Onsager's lower bound for As¹²⁺

As¹²⁺ (scandium-like arsenic) has 21 electrons and a fixed nucleus, with H = Σᵢ(−½∇ᵢ² − 33/rᵢ) + W (continuum, nonrelativistic, atomic units), where W sums 1/rᵢⱼ over 210 pairs. Bound its lowest energy E by replacing W with a one-electron potential.

Bounds are rounded outwards (lower ones down, upper ones up). Gaps and percentages come from the printed numbers.

The Hartree–Fock determinant [Ar] 3d³ ⁴F gives E ≤ −2171.5. Its repulsion, 578.3, is a spherical Hartree energy of 649.1 less X = 70.8 for exchange and self-interaction. Dropping W leaves hydrogenic shells with 2, 8 and 11 electrons, so E ≥ −33²(2/2 + 8/8 + 11/18) = −2843.5.

Smear each electron into a unit cloud ∝ exp(−|x − xᵢ|²/s²). By Newton's theorem two clouds repel by at most 1/rᵢⱼ, and the 21 clouds minus any screening charge σ have positive Coulomb energy, a square that we drop. If σ is a sum of Gaussians with charges q and radii a,

W ≥ Σᵢu(rᵢ) − D,  u(r) = Σq erf(r/√(a² + s²))/r − 1/(√(2π)s),  D = ΣΣqq′/√(π(a² + a′²)).

The electrons are now independent, so E is at least the sum of the 21 lowest levels of −½∇² − 33/r + u, less D. One Gaussian, with q = 18.1, a = 0.24 and s = 0.097, makes u = 18.1 erf(r/√0.067009)/r − 1/(0.097√(2π)) and D = 18.1²/(0.24√(2π)) ≤ 544.58. Sturm counts bound the levels from below, per electron: 1s² −470.77, 2s² −73.95, 2p⁶ −70.83, 3s² −24.00, 3p⁶ −22.16, 3d³ −17.94, so E ≥ −1749.20 − 544.58 ≥ −2293.8.

Mean radii run from 0.046 to 0.56, so let each electron take, at each r, the allowed s that makes u largest. Each row refits the parameters (the first four rows start from the later ones), and its gap is measured from −2171.5.

Gaussians in σ | total charge | allowed widths | E ≥ | gap | gap/X | seconds
1 | 18.1 | 0.097 | −2293.8 | 122.3 | 1.73 | 1
3 | 21 | 0.085 | −2275.2 | 103.7 | 1.46 | 0.7
3 | 21.07 | 0.058, 0.17 | −2247.7 | 76.2 | 1.08 | 0.6
3 | 21 | 0.044, 0.082, 0.19 | −2241.2 | 69.7 | 0.984 | 0.6
1 | 17.3 | all | −2266.6 | 95.1 | 1.34 | 0.4
2 | 20.4 | all | −2236.9 | 65.4 | 0.924 | 0.5
3 | 20.8 | all | −2234.7 | 63.2 | 0.893 | 2

Of the first row's gap, more Gaussians alone remove 15%, free widths alone 22%, and both 48%.

With the single width 0.085, (q, a) = (1.4, 0.09), (6.9, 0.15), (12.7, 0.46) gives D ≤ 584.68 and, per electron, the lower bounds 1s² −462.77, 2s² −72.25, 2p⁶ −68.05, 3s² −21.77, 3p⁶ −19.98, 3d³ −16.23, so E ≥ −1690.45 − 584.68 ≥ −2275.2.

The last row's (q, a) = (2, 0.049), (6.8, 0.15), (12, 0.47) gives D ≤ 618.97 (the unrounded sum of self-energies near 32.6, 123, 122 and cross terms near 97.2, 57.3, 187). At a few radii, with one term for each Gaussian and the smeared electron's self-energy last, adding the terms as rounded:

r | best s | u(r) | screened charge 33 − ru
0.02 | 0.032 | 37 + 50 + 29 − 12 = 104 | 30.9
0.05 | 0.039 | 29.6 + 47.8 + 28.6 − 10.2 = 95.8 | 28.2
0.1 | 0.056 | 18.9 + 42.4 + 28.2 − 7.1 = 82.4 | 24.8
0.2 | 0.090 | 9.9 + 30.4 + 26.7 − 4.4 = 62.6 | 20.5
0.5 | 0.20 | 4.00 + 13.54 + 20.01 − 1.99 = 35.56 | 15.2
1 | 0.43 | 2.00 + 6.79 + 11.68 − 0.93 = 19.54 | 13.5

Its lowest levels, beside those of the bare nucleus:

subshell | electrons | −33²/2n² | level ≥ | running sum
1s | 2 | −545 | −447.85 | −895.70
2s | 2 | −136 | −70.04 | −1035.78
2p | 6 | −136 | −64.91 | −1425.24
3s | 2 | −60.5 | −19.72 | −1464.68
3p | 6 | −60.5 | −17.87 | −1571.90
3d | 3 | −60.5 | −14.61 | −1615.73

So E ≥ −1615.73 − 618.97 ≥ −2234.7, and the gap of 63.2 is 2.9% of the upper bound's size and 11% of the repulsion. Deleting each Gaussian in turn, without refitting, costs 32, 144 and 131.

Evaluating each step in the determinant splits the gap (uncertified):

source | first row | last row
smearing | 60.0 | 28.3
square: clouds about their spherical mean | 42.2 | 34.0
square: that mean minus σ | 15.9 | 0.2
the rest: orbital relaxation, mesh and rounding | 4.2 | 0.7

The hole energy, u minus the potential of σ, stands in for exchange. Per electron:

orbital | ⟨r⟩ | s there | exchange | hole energy | ratio
1s | 0.046 | 0.038 | −11.2 | −16.8 | 1.5
2s | 0.21 | 0.094 | −4.05 | −7.13 | 1.8
2p | 0.18 | 0.083 | −3.93 | −7.98 | 2.0
3s | 0.56 | 0.22 | −1.67 | −3.09 | 1.9
3p | 0.56 | 0.22 | −1.48 | −3.15 | 2.1
3d | 0.52 | 0.21 | −1.51 | −3.16 | 2.1

Summed over the determinant's electrons, hole energies overshoot exchange by 11, 30 and 18 in shells n = 1, 2 and 3. The gap is 4.5 times the 3d orbital's binding energy, 13.9, far too coarse for ionization energies.